The spin of three strongly repelling electrons on a cuboctahedron

The 12 sites have one orbital each, and the 24 bonds are 1–2–3, 4–5, 6–7, 8–9–10, 11–12, 1–3, 1–4, 1–5, 2–6, 2–8, 3–9, 3–10, 4–6, 4–7, 5–10, 5–12, 6–8, 7–11, 7–12, 8–11, 9–11 and 10–12. The Hamiltonian is H = −t Σ hᵢⱼ + U Σ nᵢ↑nᵢ↓, where hᵢⱼ = Σσ (c†ᵢσ cⱼσ + h.c.) hops along a bond. Here t = −1, so energies are in units of |t|.

This finite Hubbard model holds three electrons, and E(S) is its lowest energy with total spin S. Which spin does the ground state have at large U, and from which U on can that be proved?

Each U that suffices for the proof is rounded up (after a tiny safety margin that can shift even round values).

The one-electron levels are −2 (five times), 0 (three times), 2 (three times) and 4. The fully polarized state fills the lowest three, for an energy of −6.0000 at any U. Let T be the hopping, P project on states with no doubly occupied site, and Q = 1 − P. At U = ∞ only PTP is left.

S | multiplets in P | in Q | lowest of T | lowest of PTP
1/2 | 440 | 132 | −6.0000 | −5.9153
3/2 | 220 | 0 | −6.0000 | −6.0000

The quartet wins at U = ∞, and since that state feels no repulsion, its energy E* ≈ −6.0000 is an upper bound at every U. For another spin, let γ be the height of PTP above E*, and κ the depth of T below E*, so that Q(H − E*)Q ≥ U − κ. With B = QTP, the Schur complement shows that this spin lies above E* once U > κ + ‖B(PTP − E*)⁻¹B†‖, and more crudely once U > κ + ‖B‖²/γ. For S = 1/2 the crude value is about 0.0000 + 16.74/0.0847. Keeping all of QHQ gives the exact U at which the spin passes E*. Each value is rounded up and verified (0.3 s in all), and covers every larger U.

S | κ | γ | ‖B‖² | U that suffices: crude | with the resolvent | with all of QHQ
1/2 | 0.0000 | 0.0847 | 16.74 | 198 | 4.01 | 0.01

So the ground state is a quartet for every U ≥ 0.01. The three electrons all fit in the lowest, degenerate level, so κ = 0 and reversing a spin can gain no hopping energy. Each other spin starts at or above E* and is concave in U, so it lies above E* for every U > 0. This is flat-band ferromagnetism. Uncertified values of E(S) − E*, for the spins that depend on U, are:

U | S = 1/2
0.5 | 0.011
1 | 0.020
2 | 0.032
5 | 0.051
10 | 0.064

Other electron numbers N < 12 go the same way, where no spin has over 2600 multiplets. Near ties at U = ∞ are left undecided.

N | E* | other S | κ | γ | ‖B‖² | U with the resolvent | with all of QHQ
2 | −4.000 (S = 0 or 1, within 0.01) | – | – | – | – | – | –
4 | −8.0000 (S = 2) | 0 | 0.0000 | 0.2625 | 29.68 | 4.01 | 0.01
4 | the same | 1 | 0.0000 | 0.2532 | 17.92 | 4.01 | 0.01